Thermal magnetization of the spin-½ transverse-field Ising antiferromagnet on the sawtooth chain at T = 3

The infinite sawtooth chain has sites A and B in each cell (x). The bonds are A–A(1), A–B, A–B(−1) and their translates, where a bare letter means cell 0. Each site has Pauli matrices X, Y, Z, and H is the sum of XᵢXⱼ over bonds and −3 Zᵢ over sites. Bound ⟨Z₁⟩, where spin 1 is on A, in any equilibrium state at temperature T = 3 that has all of H's symmetries.

Bounds are rounded outwards (lower ones down, upper ones up), unless marked "about". Gaps come from the printed numbers.

In equilibrium no local operator a can lower the free energy, which gives the energy–entropy balance ⟨a†[H,a]⟩/T ≥ ⟨a†a⟩ ln(⟨a†a⟩/⟨aa†⟩). The right side is convex, and so at least its tangent (1 + t)⟨a†a⟩ − c⟨aa†⟩ whenever c ≥ eᵗ.

Number the nearby sites 2 = A(1), 3 = A(−1), 4 = B, 5 = B(−1), 6 = A(2), 7 = B(1). Then [H, X₁] = −6iY₁ and [H, Z₁] = −2iY₁X₂ − 2iY₁X₃ − 2iY₁X₄ − 2iY₁X₅, and so on. Symmetry, with complex conjugation, reduces the averages needed below to m₁ = ⟨Z₁⟩, m₂ = ⟨X₁X₂⟩ and m₃ = ⟨X₁X₄⟩. Each inequality is scaled to whole numbers.

For a lower bound:
a = X₂ + iY₂ has ⟨a†a⟩ = 2 − 2m₁, ⟨aa†⟩ = 2 + 2m₁ and ⟨a†[H,a]⟩ = −12 + 12m₁ − 4m₂ − 4m₃, and with t = −1, c = 3/8 gives −39 + 57m₁ − 16m₂ − 16m₃ ≥ 0.
The positive operator (1 + X₂X₄)(1 + X₁X₄) gives 1 + m₂ + 2m₃ ≥ 0.
Added with weights 1, 8, these make −31 + 57m₁ − 8m₂ ≥ 0. As no m exceeds 1 in size, m₁ ≥ 23/57, about 0.404.

For an upper bound:
a = X₂ − iY₂ has ⟨a†a⟩ = 2 + 2m₁, ⟨aa†⟩ = 2 − 2m₁ and ⟨a†[H,a]⟩ = 12 + 12m₁ − 4m₂ − 4m₃, and with t = 2, c = 15/2 gives 39 − 51m₁ − 4m₂ − 4m₃ ≥ 0.
The positive operator (1 + X₂X₄)(1 + X₁X₄) gives 1 + m₂ + 2m₃ ≥ 0.
Added with weights 1, 2, these make 41 − 51m₁ − 2m₂ ≥ 0. As no m exceeds 1 in size, m₁ ≤ 43/51, about 0.843.

Imposing this for every a on k connected sites, at 12 equally spaced t up to ±2.75, with stationarity and positive density matrices on k + 1 sites, is a semidefinite program. Gaps are relative to a 14-site cluster's uncertified 0.72.
k | shapes of k sites | unknown averages | m₁ ≥ | m₁ ≤ | gap | time
1 | 2 | 8 | 0.346 | 0.833 | 68% | 0.2 s
2 | 2 | 39 | 0.595 | 0.777 | 25% | 0.2 s
3 | 4 | 183 | 0.654 | 0.759 | 15% | 4 s

At k = 3, the range is [−0.976, 0.977] without the balance inequalities, [0.653, 0.969] with only the negative t, [0.431, 0.759] with only the positive t, and [0.630, 0.770] with four t up to ±2.25. Leaving out stationarity gives [0.628, 0.764]. At other temperatures, with the t spaced to suit, it is [0.233, 0.251] at T = 12, [0.419, 0.474] at T = 6, [0.842, 0.935] at T = 3/2 and [0.921, 0.968] at T = 3/4.